Density-matrix conditions for a 12-site piece of the triangular lattice in the extended Hubbard model

The sites, with one orbital each, lie on a triangular grid:

   1       2       3
 4   5   6   7   8   9
  10      11      12

The 17 nearest-neighbour bonds are 4–5–6–7–8–9, 1–4, 1–5, 2–6, 2–7, 3–8, 3–9, 4–10, 5–10, 6–11, 7–11, 8–12 and 9–12. The Hamiltonian is H = −t Σ hᵢⱼ + U Σ nᵢ↑nᵢ↓ + V Σ (nᵢ − 1)(nⱼ − 1), where hᵢⱼ = Σσ (c†ᵢσ cⱼσ + h.c.) hops along a bond. Here t = 1, U = 4 and V = 2 on the bonds, so energies are in units of t.

We bound E₀, the lowest energy of this finite lattice model with 14 electrons and any spin, by minimizing ⟨H⟩ under conditions that every two-electron density matrix obeys. The dual solutions are verified in interval arithmetic.

Bounds are rounded outwards (lower ones down, upper ones up, after a tiny safety margin that can shift even round values). Gaps, gains and their percentages come from the printed numbers.

The one-electron levels are −3.073, −2.651, −2.192, 0 (three times), 0.274, 0.825, 1.377, 1.440 and 2 (twice), so 14 free electrons close a shell below a gap of 0.551. The best determinant found, which breaks spin symmetry with |n↑ − n↓| up to 0.55, gives E₀ ≤ −3.119 and a Lanczos vector of spin 0 over 627,264 determinants gives E₀ ≤ −4.275, a correlation energy of 1.156.

Averaged over spin rotations and the 16 permutations of the sites that preserve H, the one- and two-electron density matrices have 1126 distinct entries, which fix ⟨H⟩ and are tied by ⟨Σnᵢ⟩ = 14 and ⟨c†c(Σnᵢ − 14)⟩ = 0. Condition D asks for ⟨A†A⟩ ≥ 0 for every combination A of products cc, which gives blocks of 78 singlet and 66 triplet pairs. Alone, it lets all 91 electron pairs take the ground state of two electrons with the one-body terms divided by 13, after the products of charges are expanded. That energy is at least −1.4756 for a singlet and −1.4755 for a triplet, so E₀ ≥ 34 + 91×(−1.4756) = −100.2796. This puts 7.50 electrons in one orbital.

Q does the same for c†c†, and G for c†c less a constant, with 144 charge and 144 spin operators. T1 and T2 ask for ⟨A†A + AA†⟩ ≥ 0 with A made of ccc or of c†cc, in which three-electron terms cancel. Here their terms lie on at most two sites or on one of the 24 connected triples. Symmetry splits the blocks further.

conditions | largest block | seconds | E₀ ≥ | gap/correlation energy
DQ | 28 | 1.3 | −20.671 | 1418%
DG | 44 | 2.3 | −4.944 | 58%
DQG | 44 | 2.9 | −4.818 | 47%
DQG + T1 | 53 | 3.8 | −4.749 | 41%
DQG + T2 terms within a bond | 44 | 3.0 | −4.815 | 47%
DQG + T2 terms on any two sites | 122 | 4.8 | −4.769 | 43%
DQG + T1 + T2 | 164 | 11 | −4.626 | 30%

The optima found violate the missing conditions by these lowest eigenvalues, for A with a unit vector of coefficients over distinct products of spin orbitals.

optimum | Q (singlet, triplet) | G (charge, spin) | T1 (spin ½, 3/2) | T2 (spin ½, 3/2)
D | −5.7, −5.7 | −40, −45 | −5.6, −2.7 | −32, −31
DQ | imposed | −2.4, −0.78 | −0.50, −0.48 | −1.8, −0.56
DG | −0.14, −0.016 | imposed | −0.079, −0.0032 | −0.092, −0.039
DQG | imposed | imposed | −0.029, −0.0046 | −0.041, −0.016
DQG + T1 | imposed | imposed | imposed | −0.025, −0.011

A most violated T2 operator at the DQG optimum has 3%, 64% and 33% of its weight on one, two and three sites. Of the 0.192 that T1 and T2 gain together, T1 alone brings 36% and T2 within bonds 2%. Taking one block out of DQG lowers its unrounded bound by 15.849 for G's charge block, 0.309 for G's spin block, 0.075 for D's singlets, 0.064 for Q's singlets, 0.057 for Q's triplets and 0.038 for D's triplets. Some of the uncertified optimal moments compare with the symmetry-averaged trial state's as follows.

moment | DQ | DQG | all five | trial state
⟨n₁⟩ | 1.315 | 1.379 | 1.376 | 1.414
⟨n₂⟩ | 1.056 | 1.353 | 1.352 | 1.365
⟨n₄⟩ | 1.187 | 0.896 | 0.899 | 0.851
⟨n₅⟩ | 1.101 | 0.996 | 0.998 | 0.966
⟨n₆⟩ | 1.026 | 0.997 | 1.000 | 0.991
⟨n₁↑n₁↓⟩ | 0.315 | 0.398 | 0.401 | 0.434
⟨n₂↑n₂↓⟩ | 0.056 | 0.373 | 0.378 | 0.385
⟨n₄↑n₄↓⟩ | 0.187 | 0.110 | 0.130 | 0.140
⟨n₅↑n₅↓⟩ | 0.101 | 0.202 | 0.204 | 0.197
⟨n₆↑n₆↓⟩ | 0.027 | 0.211 | 0.215 | 0.228
⟨h₁₄⟩ | 0.485 | 1.014 | 1.023 | 1.077
⟨h₁₅⟩ | 0.356 | 0.682 | 0.693 | 0.659
⟨h₂₆⟩ | 0.075 | 0.810 | 0.822 | 0.816
⟨h₄₅⟩ | 0.274 | 0.516 | 0.514 | 0.597
⟨h₅₆⟩ | 0.091 | 1.020 | 1.034 | 1.137
⟨S₁·S₄⟩ | 0.000 | −0.167 | −0.144 | −0.128
⟨S₁·S₅⟩ | −0.00005 | −0.057 | −0.062 | −0.045
⟨S₂·S₆⟩ | 0.000 | −0.090 | −0.091 | −0.070
⟨S₄·S₅⟩ | 0.000 | 0.002 | −0.011 | −0.019
natural occupation 6 | 1.000 | 1.729 | 1.738 | 1.795
natural occupation 7 | 1.000 | 1.578 | 1.600 | 1.716
natural occupation 8 | 1.000 | 0.588 | 0.572 | 0.411
natural occupation 9 | 1.000 | 0.187 | 0.180 | 0.129

As the electron number N varies, the first three rungs give these lower bounds.

N | best determinant | trial spin | E₀ ≤ | DQ | DG | DQG | last gap/correlation energy
10 | −12.298 | 1 | −12.889 | −27.800 | −13.580 | −13.567 | 115%
11 | −10.901 | 1/2 | −11.635 | −30.909 | −12.507 | −12.470 | 114%
12 | −9.123 | 0 | −10.076 | −34.001 | −10.731 | −10.666 | 62%
13 | −6.488 | 1/2 | −7.462 | −27.365 | −8.234 | −8.156 | 71%
14 | −3.119 | 0 | −4.275 | −20.671 | −4.944 | −4.818 | 47%
15 | 0.999 | 1/2 | −0.031 | −13.644 | −0.767 | −0.518 | 47%
16 | 5.946 | 0 | 5.043 | −5.644 | 4.319 | 4.704 | 38%